12 particles with the Coulomb repulsion 1/r in a periodic 3D cell

12 identical classical particles lie in a periodic cell of volume 12, which is a cube. They and their images interact by v(r) = 1/r, in a uniform neutralizing background. Enclose e₀, the least value of the energy per particle e.

Bounds, including those on the frustration, are rounded outwards (lower ones down, upper ones up). Gaps come from the printed bounds.

The edges are 2.289, 2.289, 2.289, and the wave exp(2πik·x) with indices (n₁ n₂ n₃) has k² = q/5.241, where q = n₁² + n₂² + n₃². Take Ewald's split v = s + w with s = erfc(√π r)/r, and let a hat denote the Fourier transform. Then e = b + ½ Σ s(r) + ½ Σ m ŵ(k). The first sum is over a particle's partners and images, averaged over particles, and the second over k ≠ 0, with m = |Σ exp(2πik·x)|²/144. The constant is b = [−ŝ(0) − w(0)]/2 = −1.5. Both sums are nonnegative, and a particle's own images give 1.25×10⁻⁸, so e₀ ≥ −1.5000.

A Bravais lattice fits if its reciprocal basis has integer indices with determinant ±12. The best found are:
basis | q | first three r (partners) | ½ Σ s | ½ Σ m ŵ | e, at most
(1 −1 −2) (1 2 1) (2 −1 1) | 6, 6, 6 | 0.991 (2), 1.079 (2), 1.129 (4) | 0.03041 | 0.03314 | −1.4364
(1 0 2) (1 −2 −1) (1 2 −1) | 5, 6, 6 | 1.027 (4), 1.079 (2), 1.145 (2) | 0.0317 | 0.0363 | −1.4320
(1 0 2) (1 −2 0) (2 0 −2) | 5, 5, 8 | 0.935 (2), 1.145 (8), 1.322 (2) | 0.0357 | 0.0403 | −1.4240
(1 0 2) (1 2 0) (2 −1 −1) | 5, 5, 6 | 0.935 (2), 1.045 (4), 1.322 (2) | 0.0394 | 0.0437 | −1.4169
The best of 304 numerical descents is lower by 0.0012. A particle's nearest partners average 8 at 1.07 and 4 at 1.28, and its verified energy gives e₀ ≤ −1.4376.

Following Delsarte and Yudin, move a function g(x) = Σ g_k cos(2πk·x)/12 from the first sum to the second. Both stay nonnegative if g lies below s summed over images and g_k ≥ −ŵ(k), and the bound rises by [g₀ − g(0)]/2. Linear programs find g, and Taylor bounds on boxes prove the inequality. Gaps are relative to the 0.0624 between b and the upper bound. Unused waves have g_k = 0, so their ½ Σ m ŵ is dropped, which is listed for the best trial on the same scale. The relaxed (dual) optimum can give an unused wave an impossible m ≤ −0.002, and the first with k² < 5.5 is named.
q up to | waves | lower bound | gap | dropped | violated | seconds
1 | 6 | −1.4929 | 89% | 53% | m(1 1 0) = −0.22 | 0.2
3 | 26 | −1.4762 | 62% | 53% | m(2 0 0) = −0.34 | 0.2
6 | 80 | −1.4491 | 18% | 3.7% | m(3 1 1) = −0.21 | 0.2
12 | 178 | −1.4406 | 4.8% | 0.12% | m(3 2 0) = −0.11 | 0.3
19 | 364 | −1.4395 | 3.0% | under 0.1% | m(4 2 0) = −0.046 | 0.98
25 | 514 | −1.4394 | 2.9% | under 0.1% | m(5 1 0) = −0.045 | 1.1
So −1.4394 ≤ e₀ ≤ −1.4376.

Some waves of the best certificate, with m averaged over those related by symmetry (uncertified; 0 means zero within the solvers' tolerance):
indices | number | q | k | ŵ | ŵ + g_k | m, relaxed | m, trial
(1 0 0) | 6 | 1 | 0.437 | 0.916 | 0.913 | 0 | 0
(1 1 0) | 12 | 2 | 0.618 | 0.252 | 0.227 | 0 | 0
(1 1 1) | 8 | 3 | 0.757 | 0.0921 | 0.0643 | 0 | 0
(2 0 0) | 6 | 4 | 0.874 | 0.0379 | 0.0140 | 0 | 0
(2 1 0) | 24 | 5 | 0.977 | 0.0167 | 0 | 0.017 | 0
(2 1 1) | 24 | 6 | 1.070 | 0.00763 | 0 | 0.27 | 0.33
(2 2 0) | 12 | 8 | 1.235 | 0.00172 | 0 | 0.21 | 0.11
(2 2 1) | 24 | 9 | 1.310 | 0.000842 | 0 | 0.077 | 0
(3 0 0) | 6 | 9 | 1.310 | 0.000842 | 0 | 0.23 | 0
(4 2 0) | 24 | 20 | 1.953 | 5.19×10⁻⁷ | 8.6×10⁻⁵ | 0 | 0.44
Over all waves, and from unrounded values, the trial's ½ Σ (ŵ + g_k) m is 48% of the gap, with 27% from (4 2 0), and its pairs' s − g is the rest.

The infinite bcc crystal has e = −1.44423. This cell provably frustrates it, by between 0.0048 and 0.0067 per particle.